Sharing out the kinetic energy in He₂H₆⁹⁺ as an eclipsed trigonal dumbbell

Nucleus 1 (charge 2) is at (0,0,0.5); nucleus 2 (charge 2) is at (0,0,−0.5); nuclei 3–5 (charge 1) are at height z = 1, 0.6 from the z axis, at azimuths 0°, 120° and 240°; nuclei 6–8 (charge 1) are at height z = −1, 0.6 from the z axis, at azimuths 0°, 120° and 240°. They are held fixed. An electron in ℝ³, at distances r₁, …, r₈ from them, has H = −½Δ − 2/r₁ − 2/r₂ − 1/r₃ − … − 1/r₈ in atomic units. How well do fragments of fewer than 8 nuclei bound its ground energy E from below?

Bounds are rounded outwards (lower ones down, upper ones up). Gaps, and the percentages of them closed, come from the printed bounds.

The point group D₃h makes the sites within {1,2} and {3–8} equivalent. The distances are
site | to 1 | to 2 | to 3 | to 4 | to 5 | to 6 | to 7 | to 8
1 | 0 | 1 | 0.781 | 0.781 | 0.781 | 1.62 | 1.62 | 1.62
3 | 0.781 | 1.62 | 0 | 1.04 | 1.04 | 2 | 2.25 | 2.25

If H is an average of Hamiltonians with charges on fewer sites, E is at least the average of their ground energies, since H's ground state is a trial state for each of these fragments. If each fragment's weight is shared among its images under D₃h, it's enough to match the total charges 4 on {1,2} and 6 on {3–8}. Single atoms do best with charge 10 each and the weights 2/5 and 3/5, which gives E ≥ −50. For more sites, a search with linear programs picks weights, and charges in steps of 0.5. Beyond pairs it skips some sets of sites, favouring the most spread out. Pairs are certified in spheroidal coordinates, larger fragments by Birman–Schwinger.

With nearest-neighbour pairs:
−½Δ − 4/r₁ − 6/r₃ (sites 0.781 apart) ≥ −23.25, weight 1
Its images average to H, so E ≥ −23.25.

With all pairs:
−½Δ − 5/r₁ − 5/r₆ (sites 1.62 apart) ≥ −15.66, weight 4/5
−½Δ − 5/r₃ − 5/r₇ (sites 2.25 apart) ≥ −14.73, weight 1/5
The charges add up: (4/5)(5) = 4 on {1,2}; (4/5)(5) + (1/5)(10) = 6 on {3–8}. So E ≥ −(4/5)(15.66) − (1/5)(14.73) ≥ −15.48.

With triples:
−½Δ − 3/r₁ − 4/r₂ − 3.5/r₃ (sites 1, 0.781, 1.62 apart) ≥ −14.03, weight 2/19
−½Δ − 3.5/r₁ − 3/r₆ − 3/r₇ (sites 1.62, 1.62, 1.04 apart) ≥ −10.43, weight 12/19
−½Δ − 4/r₁ − 3.5/r₆ − 3.5/r₇ ≥ −12.85, weight 5/19
The charges add up: (2/19)(7) + (12/19)(3.5) + (5/19)(4) = 4 on {1,2}; (2/19)(3.5) + (12/19)(6) + (5/19)(7) = 6 on {3–8}. So E ≥ −(2/19)(14.03) − (12/19)(10.43) − (5/19)(12.85) ≥ −11.45.

With quadruples:
−½Δ − 2.5/r₁ − 2.5/r₂ − 2.5/r₃ − 2.5/r₇ (sites 1, 0.781, 1.62, 1.62, 0.781, 2.25 apart) ≥ −11.00, weight 3/5
−½Δ − 2.5/r₁ − 2/r₃ − 2.5/r₇ − 2.5/r₈ (sites 0.781, 1.62, 1.62, 2.25, 2.25, 1.04 apart) ≥ −9.03, weight 1/5
−½Δ − 2.5/r₁ − 2.5/r₃ − 2.5/r₇ − 3/r₈ ≥ −10.22, weight 1/5
The charges add up: (3/5)(5) + (1/5)(2.5) + (1/5)(2.5) = 4 on {1,2}; (3/5)(5) + (1/5)(7) + (1/5)(8) = 6 on {3–8}. So E ≥ −(3/5)(11.00) − (1/5)(9.03) − (1/5)(10.22) ≥ −10.45.

All 8 nuclei together, with 16 Sturmian shells each, give −9.8221 ≤ E ≤ −9.8131 in 2.9 s. Gaps are measured from −9.8131.
fragments | site sets tried | lower | gap/(−E) | previous gap closed | added time
atoms | 2 | −50 | 410% | – | –
nearest-neighbour pairs | 1 | −23.25 | 137% | 67% | 0.4 s
all pairs | 6 | −15.48 | 58% | 58% | 0.6 s
triples | 6 | −11.45 | 17% | 71% | 17 s
quadruples | 9 | −10.45 | 6.5% | 61% | 22 s

By weight, the chosen pairs are 1.75 apart, against 1.47 over all 28 pairs. Searching again without one pair and its equivalents takes −15.48 to −16.09 for {1,6} and −15.54 for {3,7}. The pair bound lets each fragment choose its own state, with these uncertified moments:
state | ⟨−½Δ⟩ | ⟨1/r⟩ at 1,2 | ⟨1/r⟩ at 3–8
{1,6}, charges 5, 5 | 12.2 | 2.78 | 2.78
{3,7}, charges 5, 5 | 12.5 | – | 2.72
all 8 | 2.7 | 1.76 | 0.919
On average they pay 12.3 of kinetic energy for 27.8 of attraction, where the real state pays 2.7 for 12.5.

The nuclei repel by at least 36.72, so the −23.25 from nearest-neighbour pairs, unlike the atoms' bound, puts this geometry above −2, the energy of He⁺ and 7 distant bare nuclei.